Spin conditions in density-matrix bounds: SiF⁻, (10e, 7o)

The bond length is set to 1.73 Å. H is the Coulomb Hamiltonian of 10 electrons in the 7 natural orbitals of a CASSCF/def2-SVP solution, averaged equally over ³A₂ and ¹A₂, with 7 inner orbitals (5 a₁, 1 b₁, 1 b₂) kept full. This finite model is defined by its integrals in double precision, and its lower bounds say nothing about the continuum.

Orbitals (C2v labels; main atomic weights):
1 (a₁): Si 3sσ
2 (b₁), 3 (b₂): F 2pπ
4 (a₁): σ; F 2p 77%, Si 3p 15%
5 (b₁), 6 (b₂): Si 3pπ
7 (a₁): σ*; Si 3p 46%, F 2p 9%, non-valence 34%

The determinant Φ with occupations |2222110⟩ and unpaired spins up lies at −388.1752 hartree. E is H's lowest triplet eigenvalue, in millihartree (mEh) from there, and −E will be called the correlation energy. How much does each way of imposing the spin tighten the lower bound, and can the bounds order the triplet and the singlet of this H?

Energy bounds are rounded outwards (lower ones down, upper ones up). The gaps and percentages that follow come from the printed numbers, and are rounded up where marked ≤.

⟨H⟩ is linear in the one- and two-electron density matrices (the moments), so its minimum under conditions that every state obeys is a lower bound, here certified in interval arithmetic. The minimizing moments are called the optimum. With annihilators a, occupations n = a†a and their total N, ⟨B†B⟩ ≥ 0 for any linear combination B of monomials aa (D), a†a† (Q) or a†a (G). For aaa (T1) or a†aa (T2), the three-electron terms cancel in ⟨B†B + BB†⟩ ≥ 0. T2′ is ⟨B†B + CC†⟩ ≥ 0, where C is of type a†aa and B adds single annihilators to it.

Full CI (56 ³A₂ functions) gives a state Ψ with the leading weights |2222110⟩ 0.989, |2220112⟩ 0.0071, |2121211⟩ 0.0015, |2211121⟩ 0.0015 and occupations 1.999, 1.998, 1.998, 1.982, 1.002, 1.002, 0.019. Ψ proves E ≤ −24.510 and is numerically exact, so a lower bound's gap to that is its own slack. The lowest singlet (¹A₁, led by |2222200⟩ 0.494, |2222020⟩ 0.494) is at most 12.837 and the lowest quintet (⁵A₂, led by |2221111⟩ 0.688, |1222111⟩ 0.291) is at most 776.1.

With only ⟨X(N − 10)⟩ = 0, for X = 1 or a†a, every spin is admitted. ⟨X(S_z − 1)⟩ = 0 admits every S ≥ 1. ⟨S²⟩ = 2 on spin-averaged moments admits mixtures, such as 2/3 singlet and 1/3 quintet (2/3×0 + 1/3×6 = 2). Those trial states give 2/3×12.837 + 1/3×776.1 ≈ 267.3, which is above E, so this mixture does no harm. One can also fix ⟨S²⟩ together with any S_z of the triplet. In the top component, S_z = 1, which is Ψ's and has 6 ↑ and 4 ↓ electrons, ⟨S₋S₊⟩ = 2 − 1×2 = 0, so ⟨XS₊⟩ = 0 as well.

Lower bounds on E, with gaps over the correlation energy (– was not run):
imposed | moments | DQG | DQG+T1 | DQG+T1+T2′ | seconds | ⟨S²⟩ at DQG
no spin | 209 | −25.786 (5.2%) | −25.274 (3.1%) | −24.549 (0.16%) | 0.2/0.3/1.8 | 2.00
S², averaged | 209 | −25.784 (5.2%) | −25.247 (3.0%) | −24.548 (0.16%) | 0.2/0.4/1.6 | 2.00
S_z = 1 alone | 503 | −24.782 (1.1%) | −24.636 (0.51%) | – | 0.7/1.3 | 2.00
S², S_z = 0 | 503 | −25.471 (3.9%) | −25.150 (2.6%) | – | 0.7/1.0 | 2.00
S², S_z = 1, S₊ | 503 | −24.768 (1.1%) | −24.633 (0.50%) | −24.511 (≤ 0.0041%) | 0.5/0.9/5.9 | 2.00

The top component closes 80% of the averaged DQG gap.

Even in the top component, the DQG optimum violates T1, for example on orbitals 1 [Si 3sσ] and 5, 6 [Si 3pπ]. For B = a₆↓a₅↓a₁↓ (braces are anticommutators), {B†, B} = n₁↓n₅↓n₆↓ + (1−n₁↓)(1−n₅↓)(1−n₆↓) = 1 − n₁↓ − n₅↓ − n₆↓ + n₁↓n₅↓ + n₁↓n₆↓ + n₅↓n₆↓ has the mean 0.00037 in Ψ, but −0.00009 in that optimum. Alone, this inequality gives E ≥ −24.766, closing 0.8% of the gap.

There too, the DQG optimum violates T2, for example on orbitals 1 [Si 3sσ], 4 [σ] and 7 [σ*]. Take B₁ = a†₇↑a₇↓a₁↓ and B₂ = a†₇↑a₇↓a₄↓.
rounded mean of | Ψ | DQG
{B₁†, B₁} = n₁↓(1−n₇↑)n₇↓ + (1−n₁↓)n₇↑(1−n₇↓) = n₇↑ − n₁↓n₇↑ + n₁↓n₇↓ − n₇↑n₇↓ | 0.00138 | 0.00115
{B₂†, B₂} = n₄↓(1−n₇↑)n₇↓ + (1−n₄↓)n₇↑(1−n₇↓) | 0.00024 | 0.00004
{B₁†, B₂} = [(1−n₇↑)n₇↓ − n₇↑(1−n₇↓)]a†₁↓a₄↓ = −(n₇↑ − n₇↓)a†₁↓a₄↓ | 0.00053 | 0.00071
In the last column the cross term's size exceeds the Cauchy–Schwarz limit √(0.00115×0.00004) = 0.00021. For B = B₁ − 2B₂, ⟨B†B + BB†⟩ = 0.00115 + 4×0.00004 − 4×0.00071 = −0.00153, against 0.00022 in Ψ. Alone, this 2×2 block gives E ≥ −24.708, closing 23% of the gap.

With averaged moments, the DQG optimum violates T1, for example on orbitals 4 [σ], 5 [Si 3pπ] and 7 [σ*]. Take B₁ = a₇↑a₅↑a₄↓ and B₂ = a₇↑a₅↓a₄↑.
rounded mean of | averaged Ψ | DQG
{B₁†, B₁} = n₄↓n₅↑n₇↑ + (1−n₄↓)(1−n₅↑)(1−n₇↑) = 1 − n₄↓ − n₅↑ − n₇↑ + n₄↓n₅↑ + n₄↓n₇↑ + n₅↑n₇↑ | 0.0018 | 0.0011
{B₂†, B₂} = n₄↑n₅↓n₇↑ + (1−n₄↑)(1−n₅↓)(1−n₇↑) | 0.0003 | 0.0001
{B₁†, B₂} = [n₇↑ + (1−n₇↑)]a†₄↓a†₅↑a₅↓a₄↑ = a†₄↓a†₅↑a₅↓a₄↑ | −0.0001 | 0.0014
In the last column the cross term's size exceeds the Cauchy–Schwarz limit √(0.0011×0.0001) = 0.0003. For B = B₁ − B₂, ⟨B†B + BB†⟩ = 0.0011 + 0.0001 − 2×0.0014 = −0.0016, against 0.0023 in the averaged Ψ.

The singlet is bounded with averaged moments and ⟨S²⟩ = 0. With the top component's bounds and the two trial energies, that encloses its height above the triplet.
conditions | singlet ≥ | at least | at most
DQG | 12.104 | 12.104 − (−24.510) = 36.614 | 12.837 − (−24.768) = 37.605
DQG+T1 | 12.272 | 12.272 − (−24.510) = 36.782 | 12.837 − (−24.633) = 37.470
DQG+T1+T2′ | 12.801 | 12.801 − (−24.510) = 37.311 | 12.837 − (−24.511) = 37.348
DQG proves that the triplet is the lower of the two in these orbitals, and the last rung pins the splitting to a width of 0.037, or 0.099% of the trial energies' difference.